Testing whether energies add for a cubic potential in four dimensions

(a) A particle in four dimensions has H = −∇² + V with V = r³/2 + 4r² + r (ħ²/2m = 1). E₀ is its lowest energy with angular momentum ℓ = 1. Writing ψ = rYf(r), with Y a spherical harmonic, makes f a radial function in 6 dimensions, with ∇²f = f″ + 5f′/r and weight r⁵. Let e₁ and e₂ be the corresponding energies with V replaced by V₁ = r and by V₂ = r³/2 + 4r². Prove or refute the claim E₀ ≥ e₁ + e₂.
(b) E₀ is its lowest energy with angular momentum ℓ = 3. Writing ψ = r³Yf(r), with Y a spherical harmonic, makes f a radial function in 10 dimensions, with ∇²f = f″ + 9f′/r and weight r⁹. The rest is as in (a).

Bounds are rounded outwards (lower ones down, upper ones up). Percentages and bounds on e₁ + e₂ come from the rounded numbers as printed.

(a) Adding the two Hamiltonians counts the kinetic energy twice, so the claim is not automatic. For real W(r), integrating ‖f′ + Wf‖² by parts gives H = A†A + U, with A = d/dr + W and U = V + div W − W², where div W = W′ + 5W/r (it is enough to treat f that vanish near r = 0). As A†A ≥ 0, H ≥ inf U, and a number lies under U if the difference can be written with no negative term.

For V₁. With W = a, U = r − a² + 5a/r, and inf U is largest near a = 1.08. For W = 1,
  div W = 5/r and W² = 1
  U = r − 1 + 5/r
  r(U − 31/9) = r² − 40r/9 + 5 = (r − 20/9)² + 5/81 ≥ 0
so e₁ ≥ 31/9 > 3.44.

For V₂. With W = ar, U = r³/2 + (4 − a²)r² + 6a, and inf U is largest near a = 2.21. For W = 11r/5,
  div W = 66/5 and W² = 121r²/25
  U = r³/2 − 21r²/25 + 66/5
  U − 321/25 = r³/2 − 21r²/25 + 9/25 = (1/2)r(r − 6/5)² + (9/25)(r − 1)² ≥ 0
so e₂ ≥ 321/25 = 12.84.

For V. The state f = e^(−a²r²/2) has ⟨rⁿ⁺²⟩/⟨rⁿ⟩ = (n + 6)/(2a²) and ⟨r⟩ = 15√π/(16a), and kinetic energy 3a². So ⟨H⟩ = 3a² + 105√π/(64a³) + 12/a² + 15√π/(16a), which has a minimum near a = 1.52, and a = 3/2 gives E₀ ≤ 27/4 + 35√π/72 + 16/3 + 5√π/8 = 145/12 + 10√π/9 < 14.06.

So E₀ ≤ 14.06 < 16.28 ≤ e₁ + e₂, and the claim is false. Numerically (uncertified) e₁ ≈ 3.818, e₂ ≈ 12.943 and E₀ ≈ 14.046, so the sum is off by 19% of the height above the bottom of the well.

(b) For real W(r), integrating ‖f′ + Wf‖² by parts gives H = A†A + U, with A = d/dr + W and U = V + div W − W², where div W = W′ + 9W/r (it is enough to treat f that vanish near r = 0).

For V₁. With W = a, U = r − a² + 9a/r, and inf U is largest near a = 1.31. For W = 3/2,
  div W = 27/(2r) and W² = 9/4
  U = r − 9/4 + 27/(2r)
  r(U − 61/12) = r² − 22r/3 + 27/2 = (r − 11/3)² + 1/18 ≥ 0
so e₁ ≥ 61/12 > 5.08.

For V₂. With W = ar, U = r³/2 + (4 − a²)r² + 10a, and inf U is largest near a = 2.26. For W = 9r/4,
  div W = 45/2 and W² = 81r²/16
  U = r³/2 − 17r²/16 + 45/2
  U − 87/4 = r³/2 − 17r²/16 + 3/4 = (r − 3/2)²(r/2 + 1/4) + (3/16)(r − 1)² ≥ 0
so e₂ ≥ 87/4 = 21.75.

For V. The state f = e^(−a²r²/2) has ⟨rⁿ⁺²⟩/⟨rⁿ⟩ = (n + 10)/(2a²) and ⟨r⟩ = 315√π/(256a), and kinetic energy 5a². So ⟨H⟩ = 5a² + 3465√π/(1024a³) + 20/a² + 315√π/(256a), which has a minimum near a = 1.53, and a = 3/2 gives E₀ ≤ 45/4 + 385√π/384 + 80/9 + 105√π/128 < 23.37.

So E₀ ≤ 23.37 < 26.83 ≤ e₁ + e₂, and the claim is false. Numerically (uncertified) e₁ ≈ 5.429, e₂ ≈ 21.913 and E₀ ≈ 23.347, so the sum is off by 17% of the height above the bottom of the well.